Free energy of a three-state model with exclusions on the square lattice

Each site of the infinite square lattice is in one of the states a, b, c. Nearest neighbours may not form the pairs ac or bb, in either order. The states have activities (1, 2, 2). Bound κ = lim Z^(1/N), where Z sums these weights on a rectangle of N sites with free boundaries. The free energy per site is −kT ln κ.

Bounds are rounded outwards (lower ones down, upper ones up), and the gaps between them come from the printed numbers.

Let λₙ and μₙ be the growth factors of Z per row on an open strip and on a cylinder, with rows of n sites. Building Z column by column instead uses a matrix S that is symmetric, because the weights are mirror symmetric. Rayleigh's principle for S, with half of a strip as trial vector, gives κ^(n−m) ≥ λₙ/λₘ for odd m < n, and tr Sⁿ gives κⁿ ≤ μₙ for even n (Calkin–Wilf).

Each growth factor is the top eigenvalue of a transfer matrix T. Rows equivalent under spatial symmetry form one class. Entry (i, j) sums the weights of all rows of class j that can follow one of class i. Rows that are forbidden, or that nothing can follow, are left out.

Strip of 1, on a, b, c: T = [1 2 0; 1 0 2; 0 2 2] has the characteristic factor x³ − 3x² − 4x + 8, so λ₁ ≈ 3.4893.
Strip of 2, on aa, ab, bc, cc: T = [1 4 0 0; 1 2 4 0; 0 2 4 4; 0 0 8 4] has the characteristic factor x³ − 11x² − 2x + 104, so λ₂ ≈ 10.196. Closing it changes nothing, so μ₂ = λ₂.
Strip of 3, on aaa, aab, aba, abc, bab, bcb, bcc, cbc, ccc: T = [1 4 2 0 4 0 0 0 0; 1 2 2 4 0 0 0 0 0; 1 4 0 0 4 8 0 0 0; 0 2 0 0 4 8 8 0 0; 1 0 2 8 0 0 0 8 0; 0 0 2 8 0 0 0 8 8; 0 0 0 4 0 0 8 8 8; 0 0 0 0 4 8 16 0 8; 0 0 0 0 0 8 16 8 8] maps (4, 4, 12, 22, 19, 33, 40, 46, 56) to (120, 124, 360, 668, 572, 1016, 1224, 1428, 1720), so 120/4 ≤ λ₃ ≤ 1428/46. Numerically, λ₃ ≈ 30.726.
Cylinder of 3, on aaa, aab, bcc, ccc: T = [1 6 0 0; 1 4 0 0; 0 0 16 8; 0 0 24 8] has the characteristic factor x² − 24x − 64, so μ₃ = 12 + 4√13 ≈ 26.422.
Strip of 4, on aaaa, aaab, aaba, aabc, abab, abcb, abcc, baab, babc, bcbc, bccb, bccc, cbcc, cccc: T = [1 4 4 0 8 0 0 4 0 0 0 0 0 0; 1 2 4 4 4 0 0 0 8 0 0 0 0 0; 1 4 2 0 4 8 0 4 0 0 0 0 0 0; 0 2 0 0 4 8 8 4 0 0 0 0 0 0; 1 2 2 4 4 8 0 0 8 16 0 0 0 0; 0 0 2 4 4 8 0 0 8 16 0 16 0 0; 0 0 0 4 0 0 0 0 8 16 16 16 0 0; 1 0 4 8 0 0 0 0 0 0 0 0 0 0; 0 2 0 0 4 8 8 0 8 16 0 0 16 0; 0 0 0 0 4 8 8 0 8 16 0 16 16 16; 0 0 0 0 0 0 16 0 0 0 0 0 32 16; 0 0 0 0 0 8 8 0 0 16 0 16 32 16; 0 0 0 0 0 0 0 0 8 16 16 32 16 16; 0 0 0 0 0 0 0 0 0 32 16 32 32 16], so λ₄ ≈ 93.002.
Cylinder of 4, on aaaa, aaab, abab, abcb, bcbc, bccc, cccc: T = [1 8 8 0 0 0 0; 1 6 4 8 0 0 0; 1 4 4 16 16 0 0; 0 2 4 16 16 16 0; 0 0 4 16 16 32 16; 0 0 0 8 16 48 16; 0 0 0 0 32 64 16] maps (1, 2, 9, 16, 31, 36, 47) to (89, 177, 797, 1368, 2692, 3104, 4048), so 1368/16 ≤ μ₄ ≤ 89. Numerically, μ₄ ≈ 86.295.

Each eigenvalue lies between a Rayleigh quotient and the largest ratio (Tv)ᵢ/vᵢ of a positive vector (Collatz–Wielandt), and what follows uses those enclosures unrounded, or the exact values. The table takes the best m, and gives the least gap so far in ln κ over the estimated entropy, Δ ≈ 0.42 per site.
n | m | κ ≥ | κ ≤ | gap/Δ | time
2 | 1 | 2.9220 | 3.1931 | 21% | <0.01 s
3 | 1 | 2.9674 | – | 17% | <0.01 s
4 | 3 | 3.0268 | 3.0479 | 1.7% | <0.01 s
5 | 3 | 3.0280 | – | 1.6% | <0.01 s
6 | 5 | 3.0298 | 3.0335 | 0.29% | 0.01 s
7 | 5 | 3.0299 | – | 0.28% | <0.01 s
8 | 7 | 3.03005 | 3.03087 | 0.064% | 0.08 s
9 | 7 | 3.03006 | – | 0.064% | 0.08 s
10 | 9 | 3.03007 | 3.03028 | 0.017% | 1 s
11 | 9 | 3.03007 | – | 0.017% | 1 s
12 | 11 | 3.030074 | 3.030132 | 0.0046% | 13 s

Parity matters here: μ₃^(1/3) = 2.978 is below κ. The trial vector may also weight the states a, b, c along each side of the strip: (2, 3, 4) lifts √(λ₃/λ₁) from 2.9674 to 3.0279, and (2, 3, 4) lifts √(λ₅/λ₃) from 3.02806 to 3.03000.

Altogether 1.108587 ≤ ln κ ≤ 1.108607. With all weights raised to the powers 1 ∓ 0.01, μ₁₂ gives κ ≤ 3.009408 and κ ≤ 3.051001. As ln κ is convex in that power, chords to κ ≥ 3.030074 bound its slope, the mean log weight per site: 0.6843 ≤ ⟨ln w⟩ ≤ 0.6883. So the entropy has 0.4202 ≤ ln κ − ⟨ln w⟩ ≤ 0.4244.